Infinite repulsion and resonating singlets on a graph of seven sites and twelve bonds

N electrons, at most one to a site, have the one-particle Hamiltonian T for each spin. Enclose the lowest eigenvalue E₀ for
  (a) T = (−c₁†c₂ − c₁†c₃ − c₁†c₄ − 2c₂†c₃ − c₂†c₄ − c₂†c₆ + c₂†c₇ − c₃†c₄ − 2c₃†c₅ − c₃†c₆ + c₃†c₇ + c₆†c₇ + h.c.) − 2c₂†c₂ − 4c₃†c₃ − 6c₅†c₅ − c₇†c₇; N = 6
  (b) T = (−4c₁†c₂ + 2c₁†c₃ − 2c₁†c₄ + 3c₂†c₃ − 2c₂†c₄ − c₂†c₆ − c₂†c₇ + c₃†c₄ − c₃†c₅ + c₃†c₆ + c₃†c₇ − c₆†c₇ + h.c.) − 6c₁†c₁ − 8c₂†c₂ − 4c₃†c₃; N = 6
  (c) T = (−c₁†c₂ − 2c₁†c₃ − c₁†c₄ − 4c₂†c₃ − c₂†c₄ − c₂†c₆ − 2c₂†c₇ − 2c₃†c₄ − c₃†c₅ − 2c₃†c₆ − 4c₃†c₇ − 2c₆†c₇ + h.c.) − 2c₂†c₂ − 16c₃†c₃ − 6c₇†c₇; N = 6

(a) Let P remove double occupancy, so that the Hamiltonian is H = PTP, summed over spins. For b = Σ vᵢcᵢ, the positive operator bPb†, summed over spins, acts as 2Σ vᵢ²(1 − nᵢ) minus the cross terms of b†b (Brandt and Giesekus). With b = c₁ + c₂ + c₃ + c₄, c₃ + 2c₅, c₂ + c₃ + c₆ − c₇, the vᵢ² add to (1, 2, 3, 1, 4, 1, 1), and
  H = Σ bPb† − 26 + 2n₁ + 2n₂ + 2n₃ + 2n₄ + 2n₅ + 2n₆ + n₇.
Filling the six sites with the smallest coefficients gives E₀ ≥ −26 + 11 = −15.

Apply every b† of both spins to the vacuum, and then P. Each Pb† annihilates the result, since Pb†P = Pb† and b†² = 0. Up to a common factor, each b†↑b†↓ places one singlet (i,j) = (c†ᵢ↑c†ⱼ↓ + c†ⱼ↑c†ᵢ↓)/√2 with amplitude vᵢvⱼ. Two coverings of the same sites form loops together, and overlap by (−½)^(N/2 − loops). Each row collects the coverings with the same empty sites:
empty sites | state | squared norm
1 | −2(2,4)(3,5)(6,7) | 4
2 | −2(1,4)(3,5)(6,7) | 4
4 | −2(1,2)(3,5)(6,7) | 4
6 | −2(1,4)(2,7)(3,5) | 4
7 | 2(1,4)(2,6)(3,5) | 4
The squares vanish on this state. Its energy is the rest of H with every nᵢ = 1, less the empty sites' coefficients averaged by these norms: ⟨H⟩ = −13 − (16·2 + 4)/20 = −74/5 = −14.8.

Hence −15 ≤ E₀ ≤ −14.8, a gap of 11% of the trial energy's depth below the best single configuration (at −13). Numerically (uncertified) E₀ ≈ −14.8746, so the lower bound has 63% of the slack.

(b) With b = 2c₁ + 2c₂ − c₃ + c₄, c₃ + c₅, c₂ − c₃ + c₆ + c₇, the vᵢ² add to (4, 5, 3, 1, 1, 1, 1), and
  H = Σ bPb† − 32 + 2n₁ + 2n₂ + 2n₃ + 2n₄ + 2n₅ + 2n₆ + 2n₇.
Filling the six sites with the smallest coefficients gives E₀ ≥ −32 + 12 = −20.

The projected product has the parts
empty sites | state | squared norm
1 | 2(2,4)(3,5)(6,7) | 4
2 | 2(1,4)(3,5)(6,7) | 4
4 | 4(1,2)(3,5)(6,7) | 16
6 | 2(1,4)(2,7)(3,5) | 4
7 | 2(1,4)(2,6)(3,5) | 4
This state is not zero, the squares vanish on it, and it leaves only the costliest sites empty. The bounds meet, so E₀ = −20.

(c) With b = c₁ + c₂ + 2c₃ + c₄, c₃ + c₅, c₂ + 2c₃ + c₆ + 2c₇, the vᵢ² add to (1, 2, 9, 1, 1, 1, 4), and
  H = Σ bPb† − 38 + 2n₁ + 2n₂ + 2n₃ + 2n₄ + 2n₅ + 2n₆ + 2n₇.
Filling the six sites with the smallest coefficients gives E₀ ≥ −38 + 12 = −26.

The projected product has the parts
empty sites | state | squared norm
1 | 2(2,4)(3,5)(6,7) | 4
2 | 2(1,4)(3,5)(6,7) | 4
4 | 2(1,2)(3,5)(6,7) | 4
6 | 2(1,4)(2,7)(3,5) | 4
7 | (1,4)(2,6)(3,5) | 1
This state is not zero, the squares vanish on it, and it leaves only the costliest sites empty. The bounds meet, so E₀ = −26.